Seven quantum particles joined as a network of 8 bonds: bounds from springs

Seven distinguishable particles of mass 1 move in the three-dimensional continuum at zero total momentum. They are bonded along 13, 14, 16, 23, 36, 45, 46, 67, and H = Σpᵢ²/2mᵢ + Σ_bonds v(r), with ħ = 1. Bound the ground-state energy E for v = −1/r and v = r.

Bounds are rounded outwards (lower ones down, upper ones up), and the constants in their formulas in the safe direction. Percentages come from the printed numbers.

If the kinetic energy is at least Σap², with each p conjugate to its bond, then E is at least the sum of the lowest levels e(a) of ap² + v. The naive split divides each particle's 1/2m equally among its bonds. Any springs kr²/2 on the bonds give a split that wastes nothing: if their ground state has ⟨r²⟩ = (3/2)D on a bond, then a = kD²/2 and p = Σₗ⟨rₗ·r⟩pₗ/⟨r²⟩ (optimized Hall–Post). In the tables D, a and e are rounded down in turn, and sums count each bond of a row. For k = 1 the normal modes' z = ω² solve (z² − 4z + 2)(z² − 6z + 4)(z² − 6z + 7) = 0, and are 0.586, 0.764, 1.59, 3.41, 4.41, 5.24, so Σω = ΣD ≈ 9.136.
bonds | naive a | D | a
13, 14 | 1/6 + 1/6 = 1/3 | 1.06494 | 0.56704
16 | 1/6 + 1/8 = 7/24 | 0.97547 | 0.47577
23, 45 | 1/2 + 1/6 = 2/3 | 1.32494 | 0.87773
36, 46 | 1/6 + 1/8 = 7/24 | 1.03815 | 0.53887
67 | 1/8 + 1/2 = 5/8 | 1.30412 | 0.85036

For v = −1/r, scaling gives e(a) = −0.25/a. The best springs obey k ∝ 1/D^(3/2), solved by iteration (0.07 s) and rounded.
bond | naive e | e at k = 1 | tuned k | D | a | e
13 (×2) | −0.7500 | −0.4409 | 0.82 | 1.1795 | 0.5704 | −0.4383
16 | −0.8572 | −0.5255 | 1 | 1.0332 | 0.5337 | −0.4685
23 (×2) | −0.3750 | −0.2849 | 0.28 | 2.4091 | 0.8125 | −0.3077
36 (×2) | −0.8572 | −0.4640 | 0.84 | 1.1596 | 0.5647 | −0.4428
67 | −0.4000 | −0.2940 | 0.31 | 2.2530 | 0.7867 | −0.3178
Summing over bonds gives E ≥ −5.2216 (naive), −3.1991 (k = 1) and −3.1639 (tuned k). Parabolas α + 0.0725 kr²/2 that touch v lie above it, so envelope theory gives Σα + (3/2)Σω ≤ −4.2183 + 10.4452 × √0.0725, and E ≤ −1.4058. A Gaussian with variances sD has ⟨H⟩ ≤ 2.6113/s − 5.2958/√s, so E ≤ −2.6850 at s = 0.973. Write it as exp(−ρ²/4s). Any function of this hyperradius ρ sees at most −0.58029∇² − 21.516/ρ in 18 dimensions, the operator that reproduces those terms, so E ≤ −2.7604.
Thus −3.1639 ≤ E ≤ −2.7604. Relative to the best upper bound, the three splits fall short by 89%, 16% and 15%, and the envelope misses by 49%. Tuning the springs closes 8% of the gap left at k = 1.

For v = r, scaling gives e(a) ≥ 2.3381 a^(1/3). The best springs obey k ∝ 1/√D, solved by iteration (0.06 s) and rounded.
bond | naive e | e at k = 1 | tuned k | D | a | e
13 (×2) | 1.621 | 1.93523 | 0.95 | 1.09100 | 0.56538 | 1.93334
16 | 1.550 | 1.82527 | 1 | 0.98911 | 0.48916 | 1.84224
23 (×2) | 2.042 | 2.23863 | 0.83 | 1.44761 | 0.86966 | 2.23175
36 (×2) | 1.550 | 1.90264 | 0.96 | 1.06379 | 0.54319 | 1.90771
67 | 1.999 | 2.21512 | 0.83 | 1.42329 | 0.84068 | 2.20668
Summing over bonds gives E ≥ 13.975 (naive), 16.19339 (k = 1) and 16.19452 (tuned k). Parabolas α + 0.77 kr²/2 that touch v lie above it, so envelope theory gives Σα + (3/2)Σω ≤ 5.717 + 13.034 × √0.77, and E ≤ 17.155. A Gaussian with variances sD has ⟨H⟩ ≤ 3.25834/s + 13.9562 √s, so E ≤ 16.241 at s = 0.602. Functions of its hyperradius see at most −0.724076∇² + 3.33550 ρ in 18 dimensions, so E ≤ 16.231.
Thus 16.19452 ≤ E ≤ 16.231. Relative to the best upper bound, the three splits fall short by 14%, 0.23% and 0.22%, and the envelope misses by 5.7%. Tuning the springs closes 3% of the gap left at k = 1.